Extinction rate of a population with splitting and pair annihilation

Each site of an infinite chain is empty (0) or holds a particle (1). Strings of adjacent sites change as follows:
1 → 0 at rate 1
010 → 101 at rate 1
11 → 00 at rate 2
Bound the gap α above the empty state: the supremum of the rates at which the mean particle number decays exponentially from every finite start.

Bounds are rounded outwards (lower ones down, upper ones up). The percentage width comes from the printed bounds.

Let [w] count the occurrences of a pattern w, with * for any site, and let a prime denote the expected rate of change. Empty sites can be eliminated, as in [10] = [1] − [11]. Then
[1]′ = −6[11] + [111]
[11]′ = −4[11] + 2[1*1] − 6[111] − [1*11] − [11*1] + 2[1111]
[1*1]′ = [1] − 2[11] − 4[1*1] − [111] + 2[1**1] − 2[1*11] − 2[11*1] − 2[1111] − [1**11] + [1*111] − [11**1] + [111*1]
[111]′ = −7[111] + [1*11] + [11*1] − 6[1111] − 2[11*11] + 2[11111]

Lower bounds. These equations need not close. It is enough to find a combination F, at least a multiple of the particle number, with F′ ≤ −γF in every finite configuration; then α ≥ γ.
- F = [1] has F′ = −6[11] + [111]. On the configurations 1, 11, 101, 111, 1001, 1011, 1101, 1111, −F′/F is 0, 3.00, 0, 3.67, 0, 2.00, 2.00, 4.00. In general −F′ = 5[11] + [011] ≥ 0, which does not show decay.
- F = 15[1] − 11[11] − 6[1*1] + 8[111] = 6[1] + [01] + 6[001] + 2[010] has F′ = −6[1] − 34[11] + 2[1*1] + 31[111] − 12[1**1] + 31[1*11] + 31[11*1] − 58[1111] + 6[1**11] − 6[1*111] + 6[11**1] − 16[11*11] − 6[111*1] + 16[11111]. On the configurations 1, 11, 101, 111, 1001, 1011, 1101, 1111, −F′/F is 0.40, 2.42, 0.42, 2.12, 0.80, 1.11, 1.11, 2.19. In general −F′ − 0.4F = 1.2[11] + 3.4[111] + 12.6[0011] + 6[1001] + 18.6[1100] + 8[1111] + 6[00011] + 6[01001] + 0.4[01010] + 3.6[11011] ≥ 0, so α ≥ 0.4.

Upper bounds. Ending the process once its particles span more than 3 sites only speeds the decay. The shapes 1, 11, 101, 111 then have the generator G = [[−2,0,1,0], [2,−4,0,0], [2,0,−4,0], [4,2,1,−7]]. The vector f = (15, 11, 11, 16) has −Gf = (19, 14, 14, 19) ≤ 1.28f, so α ≤ 1.28. Widths 2, 4, 6, 9, 12 with f optimized give 2.00, 0.829, 0.672, 0.626, 0.6152 (the last in 3 s).

An F with F′ ≥ −γF likewise gives α ≤ γ. Linear programs over the patterns up to each length, verified in integers, give:
length | α ≥ | α ≤ | seconds
1 | none | 5.00 | 0.2
2 | none | 2.01 | 0.2
3 | 0.414 | 1.60 | 0.2
4 | 0.459 | 1.08 | 0.2
5 | 0.588 | 0.819 | 0.3
6 | 0.603 | 0.714 | 0.7
8 | 0.6114 | 0.642 | 14

So 0.6114 ≤ α ≤ 0.6152, a width of 0.62% of the upper bound. Of the lengths tried, 3 is the first to prove exponential extinction.